A one-dimensional cluster A₃B₂ with contact forces

The real line holds three bosons A of mass 4 and two bosons B of mass 9. H = Σpᵢ²/2mᵢ + Σgᵢⱼδ(xᵢ − xⱼ) over ten pairs (ħ = 1), where g(AA) = −1, g(AB) = −4 and g(BB) = 0. Is A₃B₂ stable, and where is the bottom E of its spectrum?

Decimal bounds, including those on the margin of stability, are rounded outwards (lower ones down, upper ones up). Percentages come from the printed bounds.

A pair of reduced mass μ has the cusp exp(−κ|x|), with κ = −μg: κ(AA) = 1 × 2 = 2, κ(AB) = 4 × 36/13 = 144/13 and κ(BB) = 0 × 9/2 = 0. So A₂ is bound at −½ × 2 × 1 = −1 and AB is bound at −½ × 144/13 × 4 = −288/13.

Hall–Post: the internal kinetic energy is the sum of the pairs' relative ones with weights (mᵢ + mⱼ)/30, and each weight divides that pair's energy. That gives E ≥ −3 × 1/(4/15) − 6 × (288/13)/(13/30) = −214965/676 ≥ −317.9956.

Barta: E is at least the least Hψ/ψ of any positive ψ. The product ψ of the ten cusps cancels every δ, and decays in each gap at the rate a = Σκ of the pairs spanning it. With vᵢ = −∂ᵢ ln ψ/mᵢ, the six orderings up to reflection have
ordering | a | v | Hψ/ψ = −Σ½mv² | probability
AAABB | 340/13, 628/13, 864/13, 432/13 | −85/13, −72/13, −59/13, 48/13, 48/13 | −14450/169 − 10368/169 − 6962/169 − 10368/169 − 10368/169 = −52516/169 | 0.1025
AABAB | 340/13, 628/13, 484/13, 432/13 | −85/13, −72/13, 16/13, 1, 48/13 | −14450/169 − 10368/169 − 1152/169 − 2 − 10368/169 = −36676/169 | 0.1830
AABBA | 340/13, 628/13, 484/13, 340/13 | −85/13, −72/13, 16/13, 16/13, 85/13 | −14450/169 − 10368/169 − 1152/169 − 1152/169 − 14450/169 = −41572/169 | 0.2326
ABAAB | 340/13, 484/13, 484/13, 432/13 | −85/13, −16/13, 0, 1, 48/13 | −14450/169 − 1152/169 − 2 − 10368/169 = −26308/169 | 0.2375
ABABA | 340/13, 484/13, 484/13, 340/13 | −85/13, −16/13, 0, 16/13, 85/13 | −14450/169 − 1152/169 − 1152/169 − 14450/169 = −31204/169 | 0.1509
BAAAB | 432/13, 484/13, 484/13, 432/13 | −48/13, −1, 0, 1, 48/13 | −10368/169 − 2 − 2 − 10368/169 = −21412/169 | 0.0935
The least value, in AAABB, proves E ≥ −52516/169 ≥ −310.7456. The probabilities go as 1/Πa, halved for ABABA and BAAAB with no separate mirror image, and averaging with their unrounded values gives E ≤ −205.4687.

The v need not be a gradient. Squaring ∂ᵢ + mᵢvᵢ proves E ≥ −max Σ½mv² whenever the separation speeds of two neighbours, before and after their exchange, add up to at least −2g: 2 for AA, 8 for AB and 0 for BB. The optimum rounds to this, with v reversed and negated in mirror images.
ordering | v | Σ½mv²
AAABB | −5.57, −4.57, −3.57, 3.04, 3.04 | 212.4838
AABAB | −6.15, −5.15, 0.14, 1.53, 4.19 | 212.46245
AABBA | −6, −5, 1.03, 1.03, 6.37 | 212.7019
ABAAB | −6.59, −2.4, 0.31, 1.31, 4.62 | 212.4504
ABABA | −6.66, −1.97, 0, 1.97, 6.66 | 212.3505
BAAAB | −4.81, −1, 0, 1, 4.81 | 212.2249
In AABBA, for instance, AA has 2 × 1 = 2, AB has 6.03 + 1.97 = 8 with ABABA, BB has 2 × 0 = 0 and BA has 5.34 + 2.66 = 8 with AABAB. Hence E ≥ −212.7019.

For an upper bound, let the rate in a gap depend freely on the two groups that it separates: a = 25.4 for A–A₂B₂, 36.7 for B–A₃B, 46 for A₂–AB₂, 41.3 for AB–A₂B and 61.7 for B₂–A₃.
ordering | probability | v | Σ½mv² | contacts Σga
AAABB | 0.1235 | −6.35, −5.15, −3.925, 25/9, 367/90 | 274.1 | −25.4 − 46 − 246.8 = −318.2
AABAB | 0.1846 | −6.35, −5.15, 47/90, 1.15, 367/90 | 212.4 | −25.4 − 184 − 165.2 − 146.8 = −521.4
AABBA | 0.2667 | −6.35, −5.15, 47/90, 53/30, 6.35 | 229.6 | −25.4 − 184 − 101.6 = −311
ABAAB | 0.2056 | −6.35, −53/30, 0, 1.15, 367/90 | 172.2 | −101.6 − 165.2 − 41.3 − 146.8 = −454.9
ABABA | 0.1485 | −6.35, −53/30, 0, 53/30, 6.35 | 189.4 | −101.6 − 165.2 − 165.2 − 101.6 = −533.6
BAAAB | 0.0711 | −367/90, −1.15, 0, 1.15, 367/90 | 154.9 | −146.8 − 41.3 − 41.3 − 146.8 = −376.2
The unrounded entries give E ≤ −209.1745, and sums of 3, 8 and 24 such functions, with identical particles told apart and then symmetrized, give −209.5122, −210.4024 and −210.5411 (7.2 s).

Against E ≤ −210.5411, relative gaps are 51% for Hall–Post, 48% for Barta and 0.93% for the unrounded v, whose bound is −212.5025 (20 ms). Uncertified, the optimum's multipliers (and the trial state) give probability 0.283 (0.266) to AABBA, 0.179 (0.197) to ABAAB and 0.191 (0.194) to AABAB, the trial state's three likeliest orderings, while ⟨δ⟩ is 11.54 (11.54) for AA, 16.27 (16.09) for AB and 14.00 (14.95) for BB.

The same bound on the fragments gives thresholds of at least −123.0656 for A + A₂B₂, at least −89.9722 for B + A₃B, at least −73.9967 for AB + A₂B, at least −52.4727 for A₂ + AB₂ and −4 for B₂ + A₃. So A₃B₂ is stable, by at least 87.4755, or about 42% of |E|.